Choosing moments to bound the energy of a C₁₂H₁₀ dication with one pentagon and one hexagon in the Hubbard model

The neutral parent is C₁₂H₁₀, with the SMILES [CH2]C([CH2])=C1C=Cc2ccccc21. Its 12 carbons, numbered in that order, have one π orbital each, and the 13 bonds are 1–2–3, 4–5–…–12, 2–4, 4–12 and 7–12. The Hamiltonian is H = −t Σ hᵢⱼ + U Σ nᵢ↑nᵢ↓, where hᵢⱼ = Σσ (c†ᵢσ cⱼσ + h.c.) hops along a bond. Here t = 1 and U = 2, so energies are in units of t.

E₀ is the lowest energy of this finite lattice model with 10 π electrons. Which of 11 families of constraints raise a lower bound on it most cheaply?

Bounds are rounded outwards (lower ones down, upper ones up), and in the table of candidates, shares between 1.5% and 2% are rounded down. Unless stated otherwise, gaps and percentages come from the printed numbers.

The Hückel levels are −2.412, −1.797, −1.414, −1.105, −0.713, −0.255, 0, 0.883, 1.160, 1.414, 1.975 and 2.265, so 10 free electrons close a shell below a gap of 0.458, at a total of −14.88. With the interaction, the best determinant found, which breaks spin symmetry with |n↑ − n↓| up to 0.20, gives E₀ ≤ −10.4988, and a Lanczos vector of spin 0 over 627,264 determinants gives E₀ ≤ −11.2006. Their difference, 0.7018, serves as the correlation energy.

A ground state makes the matrix ⟨A†B⟩ positive semidefinite for A, B in any list of operators, and has ⟨A†(Σnᵢ − 10)⟩ = 0, so the least ⟨H⟩ under these conditions is a lower bound. The first list has 1, cᵢσ, nᵢ, nᵢ↑nᵢ↓, cᵢ↑cᵢ↓, the spins Sᵢ and their adjoints. Averaging over spin rotations and the symmetry (1↔3) leaves 413 unknown moments, and the bound is −14.8650. No state has the optimal moments found. They make atom 7 empty, single and double with probabilities p₀ = 0.000, p₁ = 1.000 and p₂ = 0.000, for which Cauchy–Schwarz limits √(⟨h₆₇⟩² + ⟨h₇₈⟩² + ⟨h₇,₁₂⟩²) to √(8p₁)(√p₀ + √p₂) = 0.00, yet they have √(0.736² + 1.333² + 1.103²) = 1.88.

At atom 2 the equations of motion are
  [c₂↑, H] = −c₁↑ − c₃↑ − c₄↑ + 2n₂↓c₂↑,
  [n₂↓c₂↑, H] = 2n₂↓c₂↑ − (n₂↓c₁↑ − S⁻₂c₁↓ + c†₁↓c₂↑c₂↓) − (n₂↓c₃↑ − S⁻₂c₃↓ + c†₃↓c₂↑c₂↓) − (n₂↓c₄↑ − S⁻₂c₄↓ + c†₄↓c₂↑c₂↓).
They suggest some of these 11 candidates, each taken together with adjoints, spin-rotated images and i ↔ j:
- Hubbard operators: nᵢ↓cᵢ↑ on the 12 atoms
- bond hops: c†ᵢσ cⱼσ′ on the 13 bonds
- bond pairs: cᵢσ cⱼσ′ on the 13 bonds
- spin-dressed electrons: Sᶻᵢcⱼ↑ + S⁻ᵢcⱼ↓ on the 13 bonds
- pair-dressed holes: c†ⱼ↓cᵢ↑cᵢ↓ on the 13 bonds
- spin-3/2 operators: S⁺ᵢcⱼ↓ on the 13 bonds
- spin twists: Sᵢ×Sⱼ on the 13 bonds
- distant spin dressings: Sᶻᵢcₖ↑ + S⁻ᵢcₖ↓ on the 18 pairs i, k two bonds apart
- distant hops: c†ᵢσ cₖσ′ on the 18 pairs i, k two bonds apart
- two-site density matrices: ρ ⪰ 0 on the 13 bonds
- three-site density matrices: ρ ⪰ 0 on the 18 connected triples

Each round tries every candidate left. The table gives the share of the remaining gap that it closes, and in brackets the moments that it adds. Of those that close at least 2% and a third of the round's largest share, the best per added moment is kept. A row ends when its family is kept, and too large means over 3500 moments. Nothing tried in round 5 reaches 2%, so we stop there. Figures for sets whose bounds aren't printed use unrounded values.

candidate | round 1 | round 2 | round 3 | round 4 | round 5
Hubbard operators | 79% (167) | 71% (131)
bond hops | 60% (602) | 44% (578) | 3% (578) | 1% (528) | 0.5% (451)
bond pairs | 26% (267) | 15% (243) | 0% (243) | 0% (226) | 0% (226)
spin-dressed electrons | 0% (505) | 33% (469) | 56% (687)
pair-dressed holes | 41% (477) | 23% (453) | 6% (671) | 8% (1087) | too large
spin-3/2 operators | 0% (341) | 5% (317) | 0% (317) | 1.5% (200) | <0.1% (140)
spin twists | 0% (67) | 11% (67) | 1% (67) | 0.3% (67) | 0.1% (67)
distant spin dressings | 0% (829) | 8% (829) | 38% (1046) | 34% (1638)
distant hops | 0.4% (939) | 6% (939) | 1% (906) | 1.5% (828) | too large
two-site density matrices | 32% (36)
three-site density matrices | 63% (1216) | 45% (1180) | 23% (1130) | 11% (947) | too large

round | added | moments | largest block | seconds for the kept set | E₀ ≥ | gap/correlation energy
1 | two-site density matrices | 449 | 22 | 0.5 | −13.7075 | 357%
2 | Hubbard operators | 580 | 22 | 0.7 | −11.9387 | 105%
3 | spin-dressed electrons | 1267 | 46 | 2.2 | −11.5290 | 47%
4 | distant spin dressings | 2905 | 79 | 16 | −11.4166 | 31%

The spin-dressed electrons work together with the two-site density matrices: they raise the bound by under 0.001 in round 1, but by 0.835 in round 2. Once the Hubbard operators are in, the gain from three-site density matrices falls from 1.136 to 0.173. Leaving one family out of the final set multiplies its gap by 1.01 (two-site density matrices), 7.4 (Hubbard operators), 2.1 (spin-dressed electrons) and 1.52 (distant spin dressings).

Here are some uncertified moments of the optima found, beside the symmetry-averaged trial state's. Spin correlations are left out where the energy needn't fix them yet.

moment | round 1 | round 2 | round 4 | trial state
⟨n₁⟩ | 0.452 | 0.780 | 0.634 | 0.542
⟨n₂⟩ | 0.795 | 0.839 | 0.854 | 0.848
⟨n₄⟩ | 0.864 | 0.827 | 0.821 | 0.777
⟨n₅⟩ | 1.012 | 0.838 | 0.890 | 0.964
⟨n₆⟩ | 0.831 | 0.822 | 0.823 | 0.782
⟨n₁↑n₁↓⟩ | 0.007 | 0.034 | 0.031 | 0.026
⟨n₂↑n₂↓⟩ | 0.048 | 0.127 | 0.137 | 0.139
⟨n₄↑n₄↓⟩ | 0.016 | 0.073 | 0.099 | 0.102
⟨n₅↑n₅↓⟩ | 0.089 | 0.071 | 0.115 | 0.171
⟨n₆↑n₆↓⟩ | 0.026 | 0.063 | 0.083 | 0.091
⟨h₁₂⟩ | 1.083 | 1.195 | 1.192 | 1.216
⟨h₂₄⟩ | 1.070 | 0.820 | 0.804 | 0.770
⟨h₄₅⟩ | 1.180 | 1.040 | 1.063 | 1.156
⟨h₄,₁₂⟩ | 0.725 | 0.864 | 0.834 | 0.719
⟨h₅₆⟩ | 1.256 | 1.142 | 1.183 | 1.288
⟨S₁·S₂⟩ | – | – | −0.178 | −0.179
⟨S₂·S₄⟩ | – | – | −0.080 | −0.072
⟨S₄·S₅⟩ | – | – | −0.186 | −0.181
⟨S₄·S₁₂⟩ | – | – | −0.127 | −0.060

The mean occupations per one-electron orbital, each rounded on its own, are:

level | round 1 | round 2 | round 4 | trial state
−2.412 | 1.994 | 1.970 | 1.959 | 1.962
−1.797 | 1.975 | 1.934 | 1.939 | 1.943
−1.414 | 1.976 | 1.893 | 1.917 | 1.926
−1.105 | 1.977 | 1.782 | 1.858 | 1.893
−0.713 | 1.979 | 1.234 | 1.483 | 1.900
−0.255 | 0.040 | 0.584 | 0.414 | 0.108
0.000 | 0.000 | 0.489 | 0.239 | 0.055
0.883 | 0.018 | 0.054 | 0.048 | 0.056
1.160 | 0.020 | 0.036 | 0.041 | 0.048
1.414 | 0.008 | 0.015 | 0.039 | 0.047
1.975 | 0.011 | 0.007 | 0.033 | 0.033
2.265 | 0.003 | 0.001 | 0.030 | 0.029

With the multipliers checked in interval arithmetic, the families kept give −11.4166 ≤ E₀ ≤ −11.2006. For other values of U, here is the bracket with the first list and Hubbard operators, and the share of it that one more family closes.

U | 1 | 4 | 8 | 16
E₀ ≤ | −12.849 | −9.033 | −7.063 | −5.725
E₀ ≥ | −13.098 | −10.698 | −9.416 | −8.452
bond hops | 0% | 4% | 3% | 1%
bond pairs | 0% | 0% | 0% | 0%
spin-dressed electrons | 57% | 52% | 54% | 56%
pair-dressed holes | 5% | 3% | 3% | 2%
spin-3/2 operators | 0% | 0% | 0% | 0%
spin twists | 0% | 0% | 0% | 0%
distant spin dressings | 46% | 29% | 26% | 24%
distant hops | 0% | 0% | 0% | 0%
two-site density matrices | 1% | 13% | 30% | 51%
three-site density matrices | 19% | 38% | 52% | 65%